A contact force in a linear-plus-quadratic potential

(a) A particle on the line has H = −d²/dx² − (1/2)δ(x) + V with V = 9x² − 2|x| (ħ²/2m = 1). Enclose its lowest energy E₀.
(b) As in (a), with H = −d²/dx² − δ(x) + V.
(c) As in (a), with H = −d²/dx² − 2δ(x) + V.

Bounds are rounded outwards (lower ones down, upper ones up). Gaps and percentages come from the rounded numbers as printed.

(a) The ground state is even, so work on x > 0. The energy is ∫(ψ′² + Vψ²) − (1/4)ψ(0)². Completing the square with any W gives ∫((ψ′ + Wψ)² + Uψ²), with U = V + W′ − W², plus a boundary term. The boundary term is (W(0) − 1/4)ψ(0)², so W(0) = 1/4 gives E₀ ≥ inf U.

For W = 1/4, U = 9x² − 2x − 1/16, and
  U + 1/5 = 9x² − 2x + 11/80 = 9(x − 1/9)² + 19/720 ≥ 0
so E₀ ≥ −1/5 = −0.2.

With W = 1/4 + ax, inf U is largest near a = 2.29. For W = 1/4 + 7x/3, U = 9x² − 2x + 7/3 − (49x²/9 + 7x/6 + 1/16), and
  U − 25/16 = 32x²/9 − 19x/6 + 17/24 = (32/9)(x − 57/128)² + 5/1536 ≥ 0
so E₀ ≥ 25/16 > 1.562.

Upper bound. In this form of the energy a trial state needs no condition at 0. Take ψ = (1 + 3x)φ with φ = e^(−3x), so that ψ′/φ = −9x. Averaging over the normalized φ², ⟨xⁿ⁺¹⟩/⟨xⁿ⟩ = (n + 1)/6, so ⟨x⟩ = 1/6, ⟨x²⟩ = 1/18, ⟨x³⟩ = 1/36 and ⟨x⁴⟩ = 1/54. Then
  norm = ⟨9x² + 6x + 1⟩ = 1/2 + 1 + 1 = 5/2
  kinetic = ⟨81x²⟩ = 9/2
  potential = ⟨81x⁴ + 36x³ − 3x² − 2x⟩ = 3/2 + 1 − 1/6 − 1/3 = 2
Also ψ(0)²/∫φ² = 6, so E₀ ≤ (9/2 + 2 − 3/2)/(5/2) = 2.

Take ψ = (1 + 10x/3 + 26x²/3)φ with φ = e^(−4x), so that ψ′/φ = −104x²/3 + 4x − 2/3. Averaging over the normalized φ², ⟨xⁿ⁺¹⟩/⟨xⁿ⟩ = (n + 1)/8, so ⟨x⟩ = 1/8, ⟨x²⟩ = 1/32, ⟨x³⟩ = 3/256, ⟨x⁴⟩ = 3/512, ⟨x⁵⟩ = 15/4096 and ⟨x⁶⟩ = 45/16384. Then
  norm = ⟨676x⁴/9 + 520x³/9 + 256x²/9 + 20x/3 + 1⟩ = 169/384 + 65/96 + 8/9 + 5/6 + 1 = 4423/1152
  kinetic = ⟨10816x⁴/9 − 832x³/3 + 560x²/9 − 16x/3 + 4/9⟩ = 169/24 − 13/4 + 35/18 − 2/3 + 4/9 = 397/72
  potential = ⟨676x⁶ + 3328x⁵/9 + 1264x⁴/9 + 28x³/9 − 13x²/3 − 2x⟩ = 7605/4096 + 65/48 + 79/96 + 7/192 − 13/96 − 1/4 = 15093/4096
Also ψ(0)²/∫φ² = 8, so E₀ ≤ (397/72 + 15093/4096 − 2)/(4423/1152) < 1.875.

So 1.562 ≤ E₀ ≤ 1.875, a gap of 15% of the height above the sum of min V and the bare contact level (2.02). Numerically (uncertified) E₀ ≈ 1.8459. On the same scale the lower bounds −0.200 and 1.562 miss it by 101% and 14%, and the upper bounds 2.000 and 1.875 by 7.6% and 1.4%.

(b) The energy is ∫(ψ′² + Vψ²) − (1/2)ψ(0)². The boundary term is (W(0) − 1/2)ψ(0)², so W(0) = 1/2 gives E₀ ≥ inf U.

For W = 1/2, U = 9x² − 2x − 1/4, and
  U + 3/8 = 9x² − 2x + 1/8 = 8(x − 1/8)² + x² ≥ 0
so E₀ ≥ −3/8 > −0.38.

With W = 1/2 + ax, inf U is largest near a = 1.98. For W = 1/2 + 2x, U = 9x² − 2x + 2 − (4x² + 2x + 1/4), and
  U − 19/20 = 5x² − 4x + 4/5 = 5(x − 2/5)² ≥ 0
so E₀ ≥ 19/20 = 0.95.

Upper bound. Take ψ = (1 + 3x)φ with φ = e^(−3x), so that ψ′/φ = −9x. Averaging over the normalized φ², ⟨xⁿ⁺¹⟩/⟨xⁿ⟩ = (n + 1)/6, so ⟨x⟩ = 1/6, ⟨x²⟩ = 1/18, ⟨x³⟩ = 1/36 and ⟨x⁴⟩ = 1/54. Then
  norm = ⟨9x² + 6x + 1⟩ = 1/2 + 1 + 1 = 5/2
  kinetic = ⟨81x²⟩ = 9/2
  potential = ⟨81x⁴ + 36x³ − 3x² − 2x⟩ = 3/2 + 1 − 1/6 − 1/3 = 2
Also ψ(0)²/∫φ² = 6, so E₀ ≤ (9/2 + 2 − 3)/(5/2) = 7/5 = 1.4.

So 0.95 ≤ E₀ ≤ 1.40, a gap of 27% of the height above the sum of min V and the bare contact level (1.66). Numerically (uncertified) E₀ ≈ 1.302. On the same scale the lower bounds −0.38 and 0.95 miss it by 101% and 21%, and the upper by 5.9%.

(c) The energy is ∫(ψ′² + Vψ²) − ψ(0)². The boundary term is (W(0) − 1)ψ(0)², so W(0) = 1 gives E₀ ≥ inf U.

For W = 1, U = 9x² − 2x − 1, and
  U + 10/9 = 9x² − 2x + 1/9 = 9(x − 1/9)² ≥ 0
so E₀ ≥ −10/9 > −1.12.

With W = 1 + ax, inf U is largest near a = 1.39. For W = 1 + 3x/2, U = 9x² − 2x + 3/2 − (9x²/4 + 3x + 1), and
  U + 23/54 = 27x²/4 − 5x + 25/27 = (27/4)(x − 10/27)² ≥ 0
so E₀ ≥ −23/54 > −0.43.

Upper bound. Take ψ = (1 + 2x)φ with φ = e^(−3x), so that ψ′/φ = −6x − 1. Averaging over the normalized φ², ⟨xⁿ⁺¹⟩/⟨xⁿ⟩ = (n + 1)/6, so ⟨x⟩ = 1/6, ⟨x²⟩ = 1/18, ⟨x³⟩ = 1/36 and ⟨x⁴⟩ = 1/54. Then
  norm = ⟨4x² + 4x + 1⟩ = 2/9 + 2/3 + 1 = 17/9
  kinetic = ⟨36x² + 12x + 1⟩ = 2 + 2 + 1 = 5
  potential = ⟨36x⁴ + 28x³ + x² − 2x⟩ = 2/3 + 7/9 + 1/18 − 1/3 = 7/6
Also ψ(0)²/∫φ² = 6, so E₀ ≤ (5 + 7/6 − 6)/(17/9) = 3/34 < 0.09.

So −0.43 ≤ E₀ ≤ 0.09, a gap of 46% of the height above the sum of min V and the bare contact level (1.12). Numerically (uncertified) E₀ ≈ 0.006. On the same scale the lower bounds −1.12 and −0.43 miss it by 101% and 39%, and the upper by 7.5%.